Consistent marginals for the chain of Heisenberg dimers with Ising links in a field

Each cell n ∈ ℤ has two spins ½, with Pauli matrices (Xₙ, Yₙ, Zₙ) and (X′ₙ, Y′ₙ, Z′ₙ), and

H = Σₙ [XₙX′ₙ + YₙY′ₙ + ZₙZ′ₙ + 0.25 X′ₙXₙ₊₁ − 2 (Zₙ + Z′ₙ)].

Bound the ground-state energy per cell, e, by requiring a cluster's density matrix to look translation invariant.

Gaps and percentages come from the printed, rounded numbers.

On the consecutive sites 1, 1′, 2, 2′ (written 1…2′), sharing each term equally among its copies gives

K = (1/2) (X₁X′₁ + X₂X′₂ + Y₁Y′₁ + Y₂Y′₂ + Z₁Z′₁ + Z₂Z′₂) + (1/4) X′₁X₂ − Z₁ − Z₂ − Z′₁ − Z′₂,

whose translates add up to H. The sectors of K begin at −3.1386304 for even parity of the number of steps down from all spins up and −3.1383501 for odd. So e ≥ −3.13864 (bounds are verified and rounded outwards). Averaged over translations, the true state has the same reduced density matrix (marginal) on sites 1, 1′ and on 2, 2′, and minimizing ⟨K⟩ under that condition raises the bound to −3.13151. To see what matters, each row below requires one more operator to have the same mean on all its copies in the cluster. Each was picked for its gain and simplicity, from up to 13 tried at that step.

operator | copies' means in the previous optimal density matrix | e ≥ | part of the full gain so far
Zₙ | 0.57, 0.46 | −3.13757 | 15%
ZₙZ′ₙ | −0.10, 0.10 | −3.13152 | 99.9%

The multipliers of these conditions add terms that cancel between translates. Rounded, they give the certificate

K′ = 0.5 X₁X′₁ + 0.5 X₂X′₂ + 0.5 Y₁Y′₁ + 0.5 Y₂Y′₂ + 0.45 Z₁Z′₁ + 0.55 Z₂Z′₂ + 0.25 X′₁X₂ − 0.9 Z₁ − 1.1 Z₂ − Z′₁ − Z′₂.

The sectors of K′ begin at −3.131672 for even parity and −3.131410 for odd. So e ≥ −3.13168. The last row's −3.13152 uses the multipliers before rounding, and the full −3.13151 uses all the conditions, in separate certificates.

On sites 1…3, equal shares give −3.7871, and equal marginals on 1, 1′, 2 and on 2, 2′, 3 give −3.130177.

operator | copies' means in the previous optimal density matrix | e ≥ | part of the full gain so far
Zₙ | −0.30, −0.31, 1.00 | −3.1459 | 98%
X′ₙXₙ₊₁ | −0.54, −0.67 | −3.1375 | 99%

Rounded, the multipliers of these conditions give

K″ = 0.5 X₁X′₁ + 0.5 X₂X′₂ + 0.5 Y₁Y′₁ + 0.5 Y₂Y′₂ + 0.5 Z₁Z′₁ + 0.5 Z₂Z′₂ + 0.25 X′₁X₂ − Z₁ − Z₂ − Z′₁ − Z′₂.

The cluster also holds site 3, which this operator leaves free but the sectors count. The sectors of K″ begin at −3.1386304 for even parity and −3.1386304 for odd. So e ≥ −3.13864. The last row's −3.1375 uses the multipliers before rounding, and the full −3.130177 uses all the conditions, in separate certificates.

Matrix-product states of bond dimension χ give e ≤ −3.130139 (χ = 2) and −3.130140 (χ = 4 to 32). The best product state found has −3.027778, so the correlation energy is about 0.102362. The table's three lower bounds impose no condition, equal means for the terms of H, and equal marginals. The gap from the third to −3.130140 is given relative to the correlation energy.

best cluster tried of each length | states | no condition | terms of H | marginals | gap | time
1, 1′, 2 | 8 | −4.247 | −3.171 | −3.171 | 40% | 0.3 s
1…2′ | 16 | −3.13864 | −3.13151 | −3.13151 | 1.3% | 0.02 s
1…3 | 32 | −3.7871 | −3.1315 | −3.130177 | 0.036% | 0.02 s
1…3′ | 64 | −3.1340 | −3.130222 | −3.130167 | 0.026% | 0.03 s
1…4 | 128 | −3.578 | −3.130222 | −3.130142 | 0.0020% | 0.1 s

Hence −3.130142 ≤ e ≤ −3.130140. The lower bound comes from the marginals on sites 1…4, by a separate certificate that is not printed.

uncertified mean | optimum on 4 spins | on 7 | trial state
XₙX′ₙ | −0.540 | −0.537 | −0.537
YₙY′ₙ | −0.480 | −0.475 | −0.475
ZₙZ′ₙ | −0.022 | −0.013 | −0.013
X′ₙXₙ₊₁ | −0.551 | −0.541 | −0.541
Zₙ | 0.488 | 0.493 | 0.493
Z′ₙ | 0.488 | 0.493 | 0.493

The optimum has entropy under 0.01 bits on sites 1…2′ but 1.01 on 1, 1′, a drop that no translation-invariant state can have. On 1…4 the drop is 0.50 bits.

With coefficient g on O = Zₙ + Z′ₙ, equal marginals within sites 1…4 and freshly optimized trial states with χ ≤ 16 give:

g | e ≥ | e ≤ | product state | gap | ⟨O⟩ at the optimum | in the trial state
−0.5 | −3.008126 | −3.008081 | −1.361111 | 0.0027% | 0.001 | 0.001
−1 | −3.009204 | −3.009130 | −1.694444 | 0.0056% | 0.004 | 0.004
−2 | −3.130142 | −3.130140 | −3.027778 | 0.0020% | 0.985 | 0.985
−3 | −5.009102 | −5.009098 | −5.000000 | 0.044% | 1.994 | 1.994
−4 | −7.005531 | −7.005530 | −7.000000 | 0.018% | 1.998 | 1.998